The saturation field of the Hubbard model on the simple cubic lattice

Spin-½ electrons move on an infinite three-dimensional lattice. The bond vectors, in the lattice basis, are (1,0,0), (0,1,0), (0,0,1). Each site has six bonds.

  H = −Σ_bonds t T_ij + Σ_sites (U/2) q_i²,

with T_ij = Σ_σ (c†_iσ c_jσ + h.c.) and q_i = n_i − 1. Here t = 1 and U = 4. There is n = 1 electron per site. A field adds −ω times the total Sᶻ. What is the least ω = ω_c at which the state with all spins up is a ground state?

Bounds are rounded outwards (lower ones down, upper ones up), and Lanczos's values of Δ up; a tiny safety margin can shift even round values. Percentages come from the printed bounds.

A lower bound on ω_c. The polarized state cannot hop, and is an eigenstate of H with energy 0 per site. If one flipped spin changes H by Δ, a dilute gas of them wins for ω < −Δ. Apply S⁻_i, summed over the cells R with phase exp(ik·R) at k = (π, π, π). Lanczos's recursion from this state has the diagonal elements 0, 4, 4, 4, 4 and squared couplings 24, 36, 340/9, 308/9. Two vectors give Δ = 2 − √(4 + 24) ≤ −3.2915, and further ones −4.9175, −5.9280 and −6.5017.
A larger basis has every configuration, up to translation, that H reaches in a few steps from a flip within one site. With 129 of them, the lowest Δ is about 0.000 at k = (0, 0, 0), −0.899 at (0, 0, π/2), −1.656 at (0, 0, π), −2.986 at (0, π, π/2), −3.920 at (0, π, π), −5.218 at (2π/3, 2π/3, 2π/3) and −6.554 at (π, π, π). At k = (π, π, π) the proved bounds are:
steps | configurations | ω_c is at least
1 | 7 | 3.2915
2 | 25 | 4.9175
3 | 63 | 5.9376
4 | 129 | 6.5536
6 | 377 | 7.1909
8 | 833 | 7.4878
The flip can also fall apart. A hole at k = (π, π, π) changes H by at most −4.0000, and a distant down electron at k = (0, 0, 0) by at most −4.0000, so ω_c ≥ 8, which is better.

An upper bound. Spread the terms of one cell of H − ωSᶻ over equivalent places in a cluster operator h. The whole is then a positive sum of symmetric copies of h, so if all spins up is lowest in each, it is an exact ground state. The table has the least ω for which this was proved, with each type of term's total shared equally and with the shares optimized. Sites are named by position, so 100 is the site at (1,0,0).
row | sites | bonds | equal weights | optimized | excess over 8 | seconds
(a) | 000 001 | 1 | 10.166 | 10.166 | 27% | <0.1
(b) | 000 001 010 | 2 | 10.442 | 9.545 | 19% | <0.1
(c) | 000 001 010 011 | 4 | 9.236 | 9.236 | 15% | <0.1
(d) | 000 001 010 100 | 3 | 11.393 | 9.212 | 15% | <0.1
(e) | 000 001 010 011 100 | 5 | 9.961 | 9.019 | 13% | 0.2
(f) | 001 010 011 012 021 | 4 | 12.439 | 9.001 | 13% | 0.1
(g) | 000 001 010 011 100 101 | 7 | 9.392 | 8.879 | 11% | 0.5
(h) | 001 010 011 012 021 111 | 5 | 13.475 | 8.854 | 11% | 0.4
(i) | 000 001 010 011 100 101 110 | 9 | 9.188 | 8.776 | 9.7% | 1
(j) | 011 101 110 111 112 121 211 | 6 | 14.477 | 8.745 | 9.3% | 2

Row (a), with sites numbered from 1 as listed, has bonds 12. At ω = 10.17, take
  h = −3 T_12 + 2(q_1² + q_2²)/2 − 10.17(Sᶻ_1 + Sᶻ_2)/2.
All spins up has −5.085. With Sᶻ lower by ½, 1, 3/2, … the lowest levels exceed that by about 0.54, 0.002, 5.63, 10.17. So ω_c ≤ 10.17. The table's 10.166 has a separate certificate, not shown, with less rounded coefficients.

Row (b) has bonds 12 13. At ω = 9.55, take
  h = −3(T_12 + T_13)/2 + 1.386 q_1² + 0.614(q_2² + q_3²)/2 − 4.774 Sᶻ_1 − 4.776(Sᶻ_2 + Sᶻ_3)/2.
All spins up has −4.775. The levels exceed that by about 0.23, 0.002, 1.31, 2.29, 6.48, 9.55. So ω_c ≤ 9.55. The table's 9.545 has a separate certificate.

Row (e) has bonds 12 13 15 24 34. At ω = 9.02, take
  h = −1.955(T_12 + T_13)/2 − 0.886 T_15 − 0.159(T_24 + T_34)/2 + 1.178 q_1² + 0.656(q_2² + q_3²)/2 − 0.083 q_4² + 0.249 q_5² − 4.269 Sᶻ_1 − 3.181(Sᶻ_2 + Sᶻ_3)/2 − 0.241 Sᶻ_4 − 1.329 Sᶻ_5.
All spins up has −4.51. The levels exceed that by about 0.0007, 0.0003, 0.08, 0.29, 1.12, 1.67, 2.61, 3.14, 6.65, 9.02. So ω_c ≤ 9.02. The table's 9.019 has a separate certificate.

Row (g) has bonds 12 13 15 24 26 34 56. At ω = 8.88, take
  h = −0.929 T_12 − 1.83(T_13 + T_15 + T_24 + T_26)/4 − 0.241(T_34 + T_56)/2 + 1.402(q_1² + q_2²)/2 + 0.598(q_3² + q_4² + q_5² + q_6²)/4 − 5.467(Sᶻ_1 + Sᶻ_2)/2 − 3.413(Sᶻ_3 + Sᶻ_4 + Sᶻ_5 + Sᶻ_6)/4.
All spins up has −4.44. The levels exceed that by about 0.07, 0.0003, 0.40, 0.68, 1.11, 1.42, 1.95, 2.38, 3.61, 4.48, 7.00, 8.88. So ω_c ≤ 8.88. The table's 8.879 has a separate certificate.

Row (j) is best, and equal weights reach only 9.188. Result: 8 ≤ ω_c ≤ 8.745. So no larger complex can lie more than 0.745 per flip below the best of the trial states. The upper bound comes from row (j), by a separate certificate that is not shown.